Order of two Bloch levels at Z in a tetragonal lattice with space group P4₂/mnm

A particle in the infinite continuum has H = −∇² + V, with

V = −0.8 C₁ + 1.5 C₂
C₁ = cos x cos z + cos y cos z
C₂ = sin x sin y cos z

The coordinates are the phases bᵢ·r of the cell's reciprocal basis, so ∇² = ∂x² + ∂y² + 1.5∂z², with energies in units of ħ²b₁²/2m. Reciprocal vectors G = (h, j, l) have integer entries, and |G|² = h² + j² + 1.5l².

At Bloch vector k = (0, 0, 1/2), sector A is even under (x, y, z) → (−y, −x, −z), and odd under (−y, −x, z) and (y, x, z). Sector B is even under (−y, −x, z) and (x, y, −z), and odd under (y, x, z). Bound their lowest levels, E_A and E_B, and Δ = E_B − E_A.

Bounds are rounded outwards (lower ones down, upper ones up). Percentages and bounds on Δ come from the printed numbers.

Term by term V ≥ −(0.8×2 + 1.5×1) = −3.1, and subdividing the cell proves V ≥ v = −1.93.

Sector A has symmetrized waves of kinetic energy 1.375, 4.375, 4.375, …, of which 14 are needed.

function | kinetic energy t | mean square
f₁ = cos x sin(z/2) − cos y sin(z/2) | 1.375 | 1/2
f₂ = cos 2x sin(z/2) − cos 2y sin(z/2) | 4.375 | 1/2
f₃ = cos x sin(3z/2) − cos y sin(3z/2) | 4.375 | 1/2
f₄ = cos(2x + y) sin(z/2) − cos(x + 2y) sin(z/2) | 5.375 | 1/2
f₅ = cos(2x − y) sin(z/2) − cos(x − 2y) sin(z/2) | 5.375 | 1/2
f₆ = cos 2x sin(3z/2) − cos 2y sin(3z/2) | 7.375 | 1/2
f₇ = cos(2x + y) sin(3z/2) − cos(x + 2y) sin(3z/2) | 8.375 | 1/2
f₈ = cos(2x − y) sin(3z/2) − cos(x − 2y) sin(3z/2) | 8.375 | 1/2
f₉ = cos 3x sin(z/2) − cos 3y sin(z/2) | 9.375 | 1/2
f₁₀ = cos(3x + y) sin(z/2) − cos(x + 3y) sin(z/2) | 10.375 | 1/2
f₁₁ = cos(3x − y) sin(z/2) − cos(x − 3y) sin(z/2) | 10.375 | 1/2
f₁₂ = cos 3x sin(3z/2) − cos 3y sin(3z/2) | 12.375 | 1/2
f₁₃ = cos(3x + y) sin(3z/2) − cos(x + 3y) sin(3z/2) | 13.375 | 1/2
f₁₄ = cos(3x − y) sin(3z/2) − cos(x − 3y) sin(3z/2) | 13.375 | 1/2

C₁f₁ = −(1/4) f₂ + (1/4) f₆
C₂f₁ = (1/8) f₄ − (1/8) f₅ − (1/8) f₇ + (1/8) f₈
Vf₁ = 0.2 f₂ + 0.1875 f₄ − 0.1875 f₅ − 0.2 f₆ − 0.1875 f₇ + 0.1875 f₈
C₁f₂ = −(1/4) f₁ + (1/4) f₃ − (1/4) f₄ − (1/4) f₅ + (1/4) f₇ + (1/4) f₈ − (1/4) f₉ + (1/4) f₁₂
C₂f₂ = (1/8) f₁₀ − (1/8) f₁₁ − (1/8) f₁₃ + (1/8) f₁₄
Vf₂ = 0.2 f₁ − 0.2 f₃ + 0.2 f₄ + 0.2 f₅ − 0.2 f₇ − 0.2 f₈ + 0.2 f₉ + 0.1875 f₁₀ − 0.1875 f₁₁ − 0.2 f₁₂ − 0.1875 f₁₃ + 0.1875 f₁₄

So f₁ has energy θ = 1.375, and squared couplings (after normalization) w₂ = 0.2² = 0.04, w₄ = 0.1875² = 9/256, w₅ = 0.1875² = 9/256, w₆ = 0.2² = 0.04, w₇ = 0.1875² = 9/256 and w₈ = 0.1875² = 9/256. Orthogonal to f₁ and f₂, H ≥ t + v ≥ 4.375 − 1.93 = 2.445. So E = 1.3052 is a lower bound if the Schur complement of H − E on f₁ and f₂ is nonnegative. Each other function lowers that by at most the product of its couplings over t + v − E, which leaves 1/2 × [[a, b], [b, c]], with
a = 0.0698 − 0.0703125/2.1398 − 0.04/4.1398 − 0.0703125/5.1398 ≥ 0.01359
c = 3.0698 − 0.04/1.1398 − 0.08/2.1398 − 0.08/5.1398 − 0.04/6.1398 − 0.0703125/7.1398 − 0.04/9.1398 − 0.0703125/10.1398 ≥ 2.95408
b = 0.2
As a > 0 and ac ≥ b², E_A ≥ 1.3052. From above, f₁ + u f₂ has energy (1.375 + 0.4 u + 4.375 u²)/(1 + u²), and u = −0.066 gives E_A ≤ 1.3618.

Sector B starts at t = 1.375, 2.375, 4.375, …, of which twelve are needed.

function | t | mean square
g₁ = sin x cos(z/2) − sin y cos(z/2) | 1.375 | 1/2
g₂ = sin(x − y) cos(z/2) | 2.375 | 1/4
g₃ = sin 2x cos(z/2) − sin 2y cos(z/2) | 4.375 | 1/2
g₄ = sin x cos(3z/2) − sin y cos(3z/2) | 4.375 | 1/2
g₅ = sin(2x + y) cos(z/2) − sin(x + 2y) cos(z/2) | 5.375 | 1/2
g₆ = sin(2x − y) cos(z/2) + sin(x − 2y) cos(z/2) | 5.375 | 1/2
g₇ = sin(x − y) cos(3z/2) | 5.375 | 1/4
g₈ = sin 2x cos(3z/2) − sin 2y cos(3z/2) | 7.375 | 1/2
g₉ = sin(2x + y) cos(3z/2) − sin(x + 2y) cos(3z/2) | 8.375 | 1/2
g₁₀ = sin(2x − y) cos(3z/2) + sin(x − 2y) cos(3z/2) | 8.375 | 1/2
g₁₁ = sin(2x − 2y) cos(z/2) | 8.375 | 1/4
g₁₂ = sin(2x − 2y) cos(3z/2) | 11.375 | 1/4

C₁g₁ = (1/2) g₂ + (1/4) g₃ + (1/2) g₇ + (1/4) g₈
C₂g₁ = −(1/4) g₁ − (1/4) g₄ − (1/8) g₅ + (1/8) g₆ − (1/8) g₉ + (1/8) g₁₀
Vg₁ = −0.375 g₁ − 0.4 g₂ − 0.2 g₃ − 0.375 g₄ − 0.1875 g₅ + 0.1875 g₆ − 0.4 g₇ − 0.2 g₈ − 0.1875 g₉ + 0.1875 g₁₀
C₁g₂ = (1/4) g₁ + (1/4) g₄ + (1/4) g₆ + (1/4) g₁₀
C₂g₂ = −(1/8) g₃ − (1/8) g₈ + (1/8) g₁₁ + (1/8) g₁₂
Vg₂ = −0.2 g₁ − 0.1875 g₃ − 0.2 g₄ − 0.2 g₆ − 0.1875 g₈ − 0.2 g₁₀ + 0.1875 g₁₁ + 0.1875 g₁₂

Here θ = 1.375 − 0.375 = 1, and w₂ = 0.4²/2 = 0.08, w₃ = 0.2² = 0.04, w₄ = 0.375² = 0.140625, w₅ = 0.1875² = 9/256, w₆ = 0.1875² = 9/256, w₇ = 0.4²/2 = 0.08, w₈ = 0.2² = 0.04, w₉ = 0.1875² = 9/256 and w₁₀ = 0.1875² = 9/256. Keeping g₁ and g₂, with E = 0.731 below 4.375 − 1.93:
a = 0.269 − 0.180625/1.714 − 0.1503125/2.714 − 0.04/4.714 − 0.0703125/5.714 ≥ 0.0874
c = 0.822 − (481/6400)/1.714 − 0.04/2.714 − (9/256)/4.714 − (737/12800)/5.714 − (9/512)/8.714 ≥ 0.7438
|b| = |−0.2 − 0.1125/1.714 + 0.0375/2.714 − 0.0375/4.714 + 0.0375/5.714| ≤ 0.2533
As a > 0 and ac ≥ b², E_B ≥ 0.731. From above, g₁ + u g₂ has energy (1 − 0.4 u + 1.1875 u²)/(1 + 0.5 u²), and u = 0.28 gives E_B ≤ 0.945.

So far −0.6308 ≤ Δ ≤ −0.3602, which already puts B lower. Now let P project on a sector's n functions of least kinetic energy, listed above or not. Ritz's upper bound ignores the rest. Schur's lower bound keeps the couplings to them, but lowers V to −1.93 among them. Aronszajn's lowers W = V + 1.93 ≥ 0 to WP(PWP)⁻¹PW, and also bounds the second level, which Temple's inequality needs.

sector | n | Ritz (upper) | Schur | Aronszajn | Temple | (upper − best lower)/splitting | time
A | 1 | 1.375 | 1.284 | 1.288 | 1.168 | 17% | 4 ms
A | 3 | 1.362 | 1.304 | 1.306 | 1.272 | 11% | 4 ms
A | 8 | 1.32691 | 1.32633 | 1.32635 | 1.32516 | 0.11% | 4 ms
A | 18 | 1.326492 | 1.326429 | 1.326430 | 1.326191 | 0.012% | 5 ms
A | 41 | 1.32643683 | 1.32643673 | 1.32643674 | 1.32643606 | 1.8×10⁻⁵% | 8 ms
B | 1 | 1.00 | 0.29 | 0.35 | no bound | 128% | 5 ms
B | 4 | 0.871 | 0.789 | 0.796 | 0.673 | 15% | 6 ms
B | 11 | 0.8201 | 0.8179 | 0.8180 | 0.8075 | 0.41% | 3 ms
B | 25 | 0.818329 | 0.818274 | 0.818275 | 0.817762 | 0.011% | 5 ms
B | 59 | 0.81827985 | 0.81827964 | 0.81827964 | 0.81827637 | 4.1×10⁻⁵% | 13 ms

Hence −0.50815719 ≤ Δ ≤ −0.50815689, and B is lower. Among all the levels at this k (uncertified), E_A is shared by bands 7 and 8 and E_B is shared by bands 3 and 4.

First-order perturbation theory gives Δ = −0.375. Second order gives 1.375 − 0.04/3 − 0.0703125/4 − 0.04/6 − 0.0703125/7 ≈ 1.32738 for A, which is provably too high, by about 0.19% of |Δ|. For B it gives 1 − 0.08/1 − 0.180625/3 − 0.1503125/4 − 0.04/6 − 0.0703125/7 ≈ 0.80550, which is provably too low, by about 2.5% of |Δ|.

Against E_A ≈ 1.326437, at n = 8 the Ritz value, 1.326902, is 0.000465 too high and the Schur bound, 1.326330, is 0.000107 too low. The omitted part of the state has mean kinetic energy 11 and mean potential −0.1 (uncertified), where the bound assumes −1.93. Giving every omitted function the least of their kinetic energies, 9.375, makes the Schur bound 1.326106, which multiplies its error by 3.1. Using the floor −3.1 instead makes the Schur bound 1.326231, which multiplies its error by 1.9.